A Landau-level droplet of six bosons at L = 27 with Coulomb repulsion: bounds from smaller clusters

Six bosons in the plane are restricted to one Landau level, with orbitals of angular momentum 0, 1, 2, … and total angular momentum L = 27, which leaves 811 states. A pair of relative angular momentum m (even) has the energy V_m = (2m − 1)!!/(2m)!!, which is 1/r in the lowest level, scaled. Bound the least interaction energy E.

Bounds are rounded outwards (lower ones down, upper ones up), the certificate's constant down, and the first term of each S(x) up. Gaps come from the printed numbers.

The energy is Σ V_m n_m, where n_m ≥ 0 is the mean number of pairs with that m, so conditions on the n_m bound it from below. The m of the 15 pairs sum to 6/2 times the part of L that isn't in the centre of mass, so Σ m n_m ≤ 6·27/2 = 81, a mean m ≤ 27/5. The optimum, on the convex hull of V_m, is n₄ = 4.5 and n₆ = 10.5, with V₄ = 35/128 and V₆ = 231/1024, so E ≥ 4.5·(35/128) + 10.5·(231/1024) → 3.59.

The guiding-centre structure factor at wave number √x is a mean square. Averaged over directions, that says S(x) = 3 exp(x/2) + Σ n_m L_m(x) ≥ 0, with Laguerre's L_m. With the first term rounded up, that optimum has S(0.6) ≈ 4.05 + 4.5·(−0.459) + 10.5·(−0.543) ≈ −3.7. Imposing it at 19 points up to x = 5 gives 4.03, at n₂ ≈ 4.05, n₄ ≈ 6.04, n₈ ≈ 0.194 and n₁₀ ≈ 4.72 (rounded afterwards). The rounded certificate is V_m ≥ 0.4448 − 0.026 m + 0.011 L_m(0.6) + 0.114 L_m(0.7) for m = 0, 2, …, 26, so E ≥ 15·0.4448 − 0.026·81 − 0.011·4.05 − 0.114·4.26 ≥ 4.03.

Clusters give another bound. Let e_k(M) be the least energy of k particles with angular momentum M. Any k of the six have the same energy per pair as the whole, and a mean internal M ≤ 27(k − 1)/5, so the lower convex hull of e_k over all M ≤ 27 bounds that energy. Only M near the mean are listed, but the hull also takes in the others, bounded by diagonalization or by the hull for k − 1.
k = 3, mean M ≤ 54/5: for M = 6 to 15, e₃ ≥ 0.9897, 0.9897, 0.9259, 0.8102, 0.8102, 0.7854, 0.6984, 0.6984, 0.6811, 0.6234. The hull rests on M = 9 and 12, so E ≥ (15/3)·[(2/5)·0.8102 + (3/5)·0.6984] ≥ 3.71.
k = 4, mean M ≤ 81/5: for M = 12 to 21, e₄ ≥ 1.8092, 1.8092, 1.7522, 1.672, 1.569, 1.569, 1.5241, 1.4919, 1.3977, 1.3977. The hull rests on M = 16 and 20, so E ≥ (15/6)·[(19/20)·1.569 + (1/20)·1.3977] ≥ 3.90.
k = 5, mean M ≤ 108/5: for M = 17 to 26, e₅ ≥ 3.4164, 3.3452, 3.2743, 2.8069, 2.8069, 2.7548, 2.6842, 2.5985, 2.5203, 2.5203. The hull rests on M = 20 and 25, so E ≥ (15/10)·[(17/25)·2.8069 + (8/25)·2.5203] ≥ 4.07.

From above, the best single configuration, in the orbitals 0² 5³ 12¹ (exponents are occupations), has n₀, n₂, …, n₁₄ ≈ 2.40, 4.76, 3.14, 1.28, 1.03, 1.25, 0.32, 0 and, from all its unrounded n_m, E ≤ 5.92. Diagonalization gives 0.66, 5.09, 2.89, 1.63, 1.51, 1.58, 0.94, 0.45 and E ≤ 4.56.
bound | largest matrix | E ≥ | gap/4.56 | time
pairs | 1 | 3.59 | 21% | –
pairs and S(x) | 1 | 4.03 | 12% | 5 ms
k = 3 | 27 | 3.71 | 19% | 10 ms
k = 4 | 206 | 3.90 | 14% | 50 ms
k = 5 | 480 | 4.07 | 11% | 0.2 s

For L = 24 to 29, the best of these methods, rerun at each L, put E in [4.37, 4.70], [4.21, 4.64], [4.14, 4.63], [4.07, 4.56], [4.00, 4.49], [3.93, 4.41].